Three lower bounds compared for a particle on the 4-sphere

(a) A particle on the unit 4-sphere has H = −∇² + V with V = (1/4) cos θ + 9 cos²θ (ħ²/2m = 1), where θ is the angle from a pole. E₀ is its lowest energy. Bound E₀ by a solvable potential, by a factorization and by Temple's inequality.
(b) As in (a), with V = 4 cos θ + 9 cos²θ.

Bounds are rounded outwards (lower ones down, upper ones up), and energy variances are rounded up. Gaps, percentages and ratios of misses come from the rounded numbers as printed.

(a) The ground state has no node, so work among functions of θ alone. Here ∇²ψ = ψ″ + 3ψ′ cot θ, with weight sin³θ. With c = cos θ ∈ [−1, 1], V = 9c² + c/4.

Without V, level n is n(n + 3). Since
  V + 1/8 = 9c² + c/4 + 1/8 = 9(c + 1/72)² + 71/576 ≥ 0
min–max gives E₀ ≥ −1/8.

For real W(θ), integrating ‖ψ′ + Wψ‖² by parts gives H = A†A + U, with A = d/dθ + W and U = V + div W − W², where div W = W′ + 3W cot θ. As A†A ≥ 0, E₀ ≥ inf U, and a number lies under U if the difference can be written with no negative term. With W = (bc + a) sin θ, U = b²c⁴ + 2abc³ + (a² − b² + 5b + 9)c² + (−2ab + 4a + 1/4)c − a² − b, and inf U is largest near a = −0.0381 and b = −1.48. For W = (−3c/2 − 3/80) sin θ,
  div W = −15c²/2 − 3c/20 + 3/2 and W² = −9c⁴/4 − 9c³/80 + 14391c²/6400 + 9c/80 + 9/6400
  U = 9c⁴/4 + 9c³/80 − 4791c²/6400 − c/80 + 9591/6400
  U − 57/40 = (9/4)(c² + c/40 − 1/6)² + (c/160 + 71/6400) ≥ 0
so E₀ ≥ 57/40 = 1.425.

Let E₁ be the next level in this sector. Without V, level n is n(n + 3). Since
  V + 1/8 = 9c² + c/4 + 1/8 = 9(c + 1/72)² + 71/576 ≥ 0
min–max gives E₁ ≥ 4 − 1/8 = 31/8. If E₁ ≥ ρ, then (H − E₀)(H − ρ) ≥ 0, so a state of mean energy η < ρ and variance σ² gives Temple's bounds η − σ²/(ρ − η) ≤ E₀ ≤ η.

For ψ = 1 − 2c²/3, (H − 2)ψ = −6c⁴ − c³/6 + 11c²/3 + c/4 − 2/3. Averaging over the normalized measure, ⟨cⁿ⁺²⟩/⟨cⁿ⟩ = (n + 1)/(n + 5) and odd moments vanish, so ⟨c²⟩ = 1/5, ⟨c⁴⟩ = 3/35, ⟨c⁶⟩ = 1/21 and ⟨c⁸⟩ = 1/33. Then
  ‖ψ‖² = ⟨4c⁴/9 − 4c²/3 + 1⟩ = 4/105 − 4/15 + 1 = 27/35
  (ψ, (H − 2)ψ) = ⟨4c⁶ + c⁵/9 − 76c⁴/9 − c³/3 + 37c²/9 + c/4 − 2/3⟩ = 4/21 − 76/105 + 37/45 − 2/3 = −17/45
  ‖(H − 2)ψ‖² = ⟨36c⁸ + 2c⁷ − 1583c⁶/36 − 38c⁵/9 + 769c⁴/36 + 37c³/18 − 695c²/144 − c/3 + 4/9⟩ = 12/11 − 1583/756 + 769/420 − 139/144 + 4/9 = 7297/23760
so η = 2 + (−17/45)/(27/35) = 367/243 and σ² = (7297/23760)/(27/35) − (119/243)² < 0.159. Thus E₀ ≥ 367/243 − 0.159/(31/8 − 367/243) > 1.4430.

So 1.4430 ≤ E₀ ≤ 1.5103, a gap of 4.5% of the zero-point energy (1.51). Numerically (uncertified) E₀ ≈ 1.50334. On the same scale the lower bounds −0.1250, 1.4250 and 1.4430 miss it by 108%, 5.2% and 4.0%, and the upper by 0.46%. Here Temple's inequality comes 0.07834/0.06034 ≈ 1.3 times closer than the factorization.

(b) With c = cos θ ∈ [−1, 1], V = 9c² + 4c.

Without V, level n is n(n + 3). Since
  V + 4/9 = 9c² + 4c + 4/9 = 9(c + 2/9)² ≥ 0
min–max gives E₀ ≥ −4/9.

With W = (bc + a) sin θ, U = b²c⁴ + 2abc³ + (a² − b² + 5b + 9)c² + (−2ab + 4a + 4)c − a² − b, and inf U is largest near a = −0.601 and b = −1.45. For W = (−29c/20 − 3/5) sin θ,
  div W = −29c²/4 − 12c/5 + 29/20 and W² = −841c⁴/400 − 87c³/50 + 697c²/400 + 87c/50 + 9/25
  U = 841c⁴/400 + 87c³/50 + 3c²/400 − 7c/50 + 109/100
  U − 17/16 = (841/400)(c² + 12c/29 − 1/10)² + (17/250)(c + 1/4)² + 89/40000 ≥ 0
so E₀ ≥ 17/16 > 1.062.

Without V, level n is n(n + 3). Since
  V + 4/9 = 9c² + 4c + 4/9 = 9(c + 2/9)² ≥ 0
min–max gives E₁ ≥ 4 − 4/9 = 32/9.

For ψ = 1 − c/2 − c²/2, (H − 1)ψ = −9c⁴/2 − 13c³/2 + 5c²/2 + 5c/2. Averaging over the normalized measure, ⟨cⁿ⁺²⟩/⟨cⁿ⟩ = (n + 1)/(n + 5) and odd moments vanish, so ⟨c²⟩ = 1/5, ⟨c⁴⟩ = 3/35, ⟨c⁶⟩ = 1/21 and ⟨c⁸⟩ = 1/33. Then
  ‖ψ‖² = ⟨c⁴/4 + c³/2 − 3c²/4 − c + 1⟩ = 3/140 − 3/20 + 1 = 61/70
  (ψ, (H − 1)ψ) = ⟨9c⁶/4 + 11c⁵/2 − 5c⁴/2 − 9c³ + 5c²/4 + 5c/2⟩ = 3/28 − 3/14 + 1/4 = 1/7
  ‖(H − 1)ψ‖² = ⟨81c⁸/4 + 117c⁷/2 + 79c⁶/4 − 55c⁵ − 105c⁴/4 + 25c³/2 + 25c²/4⟩ = 27/44 + 79/84 − 9/4 + 5/4 = 128/231
so η = 1 + (1/7)/(61/70) = 71/61 and σ² = (128/231)/(61/70) − (10/61)² < 0.609. Thus E₀ ≥ 71/61 − 0.609/(32/9 − 71/61) > 0.909.

So 1.062 ≤ E₀ ≤ 1.164, a gap of 6.5% of the zero-point energy (1.58). Numerically (uncertified) E₀ ≈ 1.1376. On the same scale the lower bounds −0.445, 1.062 and 0.909 miss it by 100%, 4.8% and 14%, and the upper by 1.7%. Here the factorization comes 0.2286/0.0756 ≈ 3.0 times closer than Temple's inequality.